A Delsarte–Yudin test of the axes through an eigenspace embedding of the Johnson graph J(8, 3) as a ground state of 1/(r² + 2) on ℝP¹⁹

N = 56 undirected axes in ℝ²⁰ act as classical particles. Two at an angle θ have the distance r = sin θ. The energy E sums 1/(r² + 2) over all 1540 pairs, and E₀ is its minimum. The candidate is the axes through the vertices of the Johnson graph J(8, 3), which is distance-regular with intersection array {15, 8, 3; 1, 4, 9}, projected on the eigenspace 1 of its adjacency matrix and normalized.

Bounds are rounded outwards (lower ones down, upper ones up). Unlike other decimals, differences from a bound (also as percentages) use its printed value.

A vertex has 15, 30, 10 others at graph distances 1, 2, 3. The eigenvalue equation for the inner products t_i at distance i reads 15t₁ = 1, 1 + 6t₁ + 8t₂ = t₁, 4t₁ + 8t₂ + 3t₃ = t₂, so they are 1/15, −1/6, 3/10. Their squares sum to 14/5 over all vertices, which confirms the dimension 56/(14/5) = 20. For axes these inner products are squared.

With t = cos²θ, a pair has f(t) = 1/(3 − t). The zonal polynomials of ℝP¹⁹ are P₁ = (20t − 1)/19, P₂ = (176t² − 44t + 1)/133, P₃ = (5824t³ − 3120t² + 360t − 5)/3059, P₄ = (6656t⁴ − 5824t³ + 1456t² − 104t + 1)/2185, P₅ = (34816t⁵ − 43520t⁴ + 17920t³ − 2800t² + 140t − 1)/6555, … Decimals are calculated from unrounded values, and then rounded.
t | partners n | f | P₁ | P₂ | P₃ | P₄ | P₅
1/225 | 15 | 225/674 | −41/855 | 5843/961875 | −0.0011315 | 0.00025905 | −6.5832×10⁻⁵
1/36 | 30 | 36/107 | −4/171 | −1/1539 | 283/318573 | −1163/2867157 | 0.00016585
9/100 | 10 | 100/291 | 4/95 | −137/11875 | 14227/6828125 | −0.00017181 | −0.00010161
So E/N = ½ Σ n f = 9.2686512. The candidate's structure factors S_k = 1 + Σ n P_k are S₁ = 0, S₂ = 4088/4275, S₃ = 1.0305, S₄ = 0.99000, S₅ = 1.0030, so it's a 1-design. Any configuration's S_k are sums of squares, and for h = Σ c_k P_k,
2E/N = 56c₀ − h(1) + Σ n (f − h) + Σ_(k≥1) c_k S_k.
A bound needs h ≤ f and c₁, c₂, … ≥ 0.

Interpolating f at its own 1/225, 1/225, 1/36, 1/36, 9/100, 9/100 gives Newton coefficients 225/674, 50625/454276, 0.037494189, 0.012614867, 0.004335006, 0.0014896928, and h = 0.3391607 + 0.11530417 P₁ + 0.033893686 P₂ + 0.0088242841 P₃ + 0.0019588338 P₄ + 0.00028047266 P₅. It proves E₀/N ≥ 9.24678, and misses the candidate by (c₂S₂ + c₃S₃ + c₄S₄ + c₅S₅)/2 ≈ 0.0219.

With S₁ = 0 the 55 partners have the mean t = 9/275, so Jensen's inequality suggests a tangent nearby. At t = 1/30, f = 30/89 and f′ = 900/7921, so the tangent is h = 2685/7921 + (855/7921) P₁. The slack f − h = (900/7921)(t − 1/30)²/(3 − t) is nonnegative on [0, 1). Hence E₀/N ≥ (56c₀ − h(1))/2 = (56 × 2685/7921 − 3540/7921)/2, and
9.267769 ≤ E₀/N ≤ 9.268652.

These bounds differ by 0.000883, which is 1.5% of the 0.0583 saved over random positions. Of the slack, 26.9% comes from t = 1/225, 2.0% from t = 1/36 and 71.1% from t = 9/100. The candidate is not a ground state: numerical descent reaches a verified E/N ≤ 9.267920, which is below the candidate's E/N by 0.000731, or 83% of the gap. So 9.267769 ≤ E₀/N ≤ 9.267920.